Euler–Rayleigh sums for a confined well in two dimensions

(a) A particle in two dimensions is kept in r < 1, with ψ = 0 at r = 1. It has H = p² − λv, with ħ = 1 and v = 2 − r². Enclose the coupling λ₁ above which it has a negative level with angular momentum ℓ = 3. Also bound the next such coupling λ₂ with the same symmetry.
(b) As in (a), with v = 3 − r².
(c) As in (a), with v = 4 − r².

Bounds are rounded outwards (lower ones down, upper ones up). Gaps and percentages come from the rounded numbers as printed.

(a) Writing ψ = r³e^(3iθ)f(r) makes f a radial function in 8 dimensions, with ∇²f = f″ + 7f′/r and weight r⁷. The wall sets f(1) = 0. The regular solution of −∇²f = λvf is Σ(−λ)ᵏfₖ, with f₀ = 1, and each rⁿ in vfₖ puts rⁿ⁺²/((n + 2)(n + 8)) into fₖ₊₁. With cₖ = fₖ(1), Σ(−λ)ᵏcₖ is entire of order ½ and equals Π(1 − λ/λⱼ). Newton's identities give sₖ = Σλⱼ⁻ᵏ, and sₖ^(−1/k) < λ₁ < sₖ₋₁/sₖ.

Order 1:
  f₁ = r²/8 − r⁴/40
  c₁ = 1/8 − 1/40 = 1/10
  s₁ = c₁ = 1/10
so λ₁ ≥ 10.

Order 2:
  f₂ = r⁴/160 − 7r⁶/2880 + r⁸/4480
  c₂ = 1/160 − 7/2880 + 1/4480 = 163/40320
  s₂ = c₁s₁ − 2c₂ = 1/100 − 163/20160 = 193/100800
so λ₁ ≥ 22.8 and λ₁ ≤ 52.3.

Order 3:
  f₃ = r⁶/5760 − r⁸/10080 + 29r¹⁰/1612800 − r¹²/967680
  c₃ = 1/5760 − 1/10080 + 29/1612800 − 1/967680 = 221/2419200
  s₃ = c₁s₂ − c₂s₁ + 3c₃ = 193/1008000 − 163/403200 + 221/806400 = 247/4032000
so λ₁ ≥ 25.36 and λ₁ ≤ 31.26.

So 25.36 ≤ λ₁ ≤ 31.26, a gap of 22% of λ₁ itself. Numerically (uncertified) λ₁ ≈ 26.268. On the same scale the lower bounds 10.00, 22.80 and 25.36 miss it by 62%, 13% and 3.5%, and the upper bounds 52.30 and 31.26 by 99% and 19%.

Removing the first term from s₂, which works best, gives λ₂ ≥ (193/100800 − 1/31.26²)^(−1/2) ≥ 33.4, against about 59.2 (uncertified).

(b) Order 1:
  f₁ = 3r²/16 − r⁴/40
  c₁ = 3/16 − 1/40 = 13/80
  s₁ = c₁ = 13/80
so λ₁ ≥ 6.15.

Order 2:
  f₂ = 9r⁴/640 − 7r⁶/1920 + r⁸/4480
  c₂ = 9/640 − 7/1920 + 1/4480 = 143/13440
  s₂ = c₁s₁ − 2c₂ = 169/6400 − 143/6720 = 689/134400
so λ₁ ≥ 13.9 and λ₁ ≤ 31.7.

Order 3:
  f₃ = 3r⁶/5120 − r⁸/4480 + 29r¹⁰/1075200 − r¹²/967680
  c₃ = 3/5120 − 1/4480 + 29/1075200 − 1/967680 = 3761/9676800
  s₃ = c₁s₂ − c₂s₁ + 3c₃ = 8957/10752000 − 1859/1075200 + 3761/3225600 = 8711/32256000
so λ₁ ≥ 15.47 and λ₁ ≤ 18.99.

So 15.47 ≤ λ₁ ≤ 18.99, a gap of 22% of λ₁ itself. Numerically (uncertified) λ₁ ≈ 16.000. On the same scale the lower bounds 6.15, 13.90 and 15.47 miss it by 62%, 13% and 3.3%, and the upper bounds 31.70 and 18.99 by 98% and 19%.

Removing the first term from s₂, which works best, gives λ₂ ≥ (689/134400 − 1/18.99²)^(−1/2) ≥ 20.6, against about 36.5 (uncertified).

(c) Order 1:
  f₁ = r²/4 − r⁴/40
  c₁ = 1/4 − 1/40 = 9/40
  s₁ = c₁ = 9/40
so λ₁ ≥ 4.44.

Order 2:
  f₂ = r⁴/40 − 7r⁶/1440 + r⁸/4480
  c₂ = 1/40 − 7/1440 + 1/4480 = 821/40320
  s₂ = c₁s₁ − 2c₂ = 81/1600 − 821/20160 = 499/50400
so λ₁ ≥ 10 and λ₁ ≤ 22.8.

Order 3:
  f₃ = r⁶/720 − r⁸/2520 + 29r¹⁰/806400 − r¹²/967680
  c₃ = 1/720 − 1/2520 + 29/806400 − 1/967680 = 4969/4838400
  s₃ = c₁s₂ − c₂s₁ + 3c₃ = 499/224000 − 821/179200 + 4969/1612800 = 733/1008000
so λ₁ ≥ 11.12 and λ₁ ≤ 13.62.

So 11.12 ≤ λ₁ ≤ 13.62, a gap of 22% of λ₁ itself. Numerically (uncertified) λ₁ ≈ 11.493. On the same scale the lower bounds 4.44, 10.00 and 11.12 miss it by 61%, 13% and 3.2%, and the upper bounds 22.80 and 13.62 by 98% and 19%.

Removing the first term from s₂, which works best, gives λ₂ ≥ (499/50400 − 1/13.62²)^(−1/2) ≥ 14.8, against about 26.4 (uncertified).